An electron in a layer with a Coulomb-like wall potential and an electric field: Temple and Lehmann bounds

In effective atomic units, H = −½ d²/dz² − 0.5/z + 0.25z acts in the 1D continuum region 0 < z < 4, with ψ = 0 on both walls. The electric force is 0.25, towards the left wall. Enclose E, the lowest level.

Bounds, including intermediate ones, are rounded outwards (lower ones down, upper ones up). Gaps and percentages come from the printed numbers.

If E < ρ ≤ E₂, the second level, then (H − E)(H − ρ) ≥ 0. That gives Temple's E ≥ ⟨H⟩ − variance/(ρ − ⟨H⟩) whenever ⟨H⟩ < ρ. The term 0.25z is at least 0. Removing the wall at z = 4 lowers every level, to the Coulomb level n = 2, so E₂ ≥ −0.5²/(2·2²) = −0.03125. A share 0.32 of the kinetic energy holds −0.5/z above its level n = 1, −0.125/0.32. The other 0.68 sees the empty cavity, whose second level exceeds 1.233, so E₂ ≥ 0.68·1.233 − 0.125/0.32 ≥ 0.4478. The tangent 0.5/z ≤ (1/8)/z² + 1/2 turns the empty cavity's Bessel order 1/2 into 0. That function's second positive zero exceeds 5.52, so E₂ ≥ 5.52²/32 − 1/2 = 0.4522. For a higher floor, a polynomial with one node whose local energy Hψ/ψ is proved to exceed 1.352 shows that E₂ does too. Rounding down, take ρ = 1.35.

Put z = 4x and write ψ = f(x). On 0 < x < 1,
  Hf = [−x f″ − (4 − 32x²)f]/(32x).
The measure is dx, and f needs f(0) = 0 and f(1) = 0. The first three basis functions are
  f₁ = x − x²,  Hf₁ = −1/16 + (1/8)x + x² − x³
  f₂ = x² − x³,  Hf₂ = −1/16 + (1/16)x + (1/8)x² + x³ − x⁴
  f₃ = x³ − x⁴,  Hf₃ = −(3/16)x + (1/4)x² + (1/8)x³ + x⁴ − x⁵
i, j | ⟨fᵢ, fⱼ⟩ | ⟨fᵢ, Hfⱼ⟩ | ⟨Hfᵢ, Hfⱼ⟩
1, 1 | 1/30 | 1/60 | 347/26880
1, 2 | 1/60 | 71/6720 | 593/53760
2, 2 | 1/105 | 9/1120 | 221/20160
1, 3 | 1/105 | 47/6720 | 139/16128
2, 3 | 1/168 | 17/2880 | 1549/161280
3, 3 | 1/252 | 19/4032 | 941/98560

Alone, f₁ has ⟨H⟩ = 1/2 ≈ 0.500 and variance 0.1373. Subtracting 0.1373/0.85 ≈ 0.162 gives E ≥ 0.338.
The 2×2 secular equation 1792ε² − 3360ε + 1007 = 0 has roots 0.37451 and 1.5005 (rounded up), so E ≤ 0.37451. Lehmann's vector, which maximizes the Temple bound, is near
  f = 2f₁ − f₂ = 2x − 3x² + x³,
  Hf = −1/16 + (3/16)x + (15/8)x² − 3x³ + x⁴,
with ⟨H⟩ = 109/256 ≈ 0.42578 and variance 0.06122. Subtracting 0.06122/0.9242 ≈ 0.06624 gives E ≥ 0.3595.
The 3×3 secular equation 6144ε³ − 30720ε² + 37888ε − 10007 = 0 has roots 0.36343, 1.3734 and 3.2632 (rounded up), so E ≤ 0.36343. Lehmann's vector is near
  f = 7f₁ − 8f₂ + 3f₃ = 7x − 15x² + 11x³ − 3x⁴,
  Hf = 1/16 − (3/16)x + (27/4)x² − (117/8)x³ + 11x⁴ − 3x⁵,
with ⟨H⟩ = 1347/3536 ≈ 0.3809 and variance 0.01760. Subtracting 0.01760/0.9691 ≈ 0.0182 gives E ≥ 0.3627.

More polynomials close the gap, which is given relative to Δ = E₂ − E ≈ 0.990:
functions | Ritz upper | Temple with Ritz's vector | Lehmann lower | gap/Δ | seconds
1 | 0.51 | 0.33 | 0.33 | 0.18 | 0.002
2 | 0.375 | 0.331 | 0.360 | 0.015 | 0.003
3 | 0.36343 | 0.35678 | 0.36285 | 5.9e-4 | 0.004
4 | 0.36322 | 0.35937 | 0.36285 | 3.7e-4 | 0.005
6 | 0.36301433 | 0.36301265 | 0.36301368 | 6.6e-7 | 0.007
8 | 0.363014305 | 0.363014217 | 0.363014272 | 3.3e-8 | 0.01

The lower bound that each floor gives, with three functions:
floor | ρ | Lehmann
free atom | −0.03125 | no bound
shared kinetic energy | 0.4478 | 0.304531
inverse-square tangent | 0.4522 | 0.307537
local energy | 1.352 | 0.362897
At ρ = 1.35, raising the lower bound from 0.36285 to 0.363014272 closes 28% of the 3-function gap.

The lowest level of H + gz is concave in g, with slope ⟨z⟩. Local-energy bounds put it above 0.377478 at g = 0.01, above 0.348461 at g = −0.01 and below 0.363015 at g = 0. The two chords give 1.4463 ≤ ⟨z⟩ ≤ 1.4554.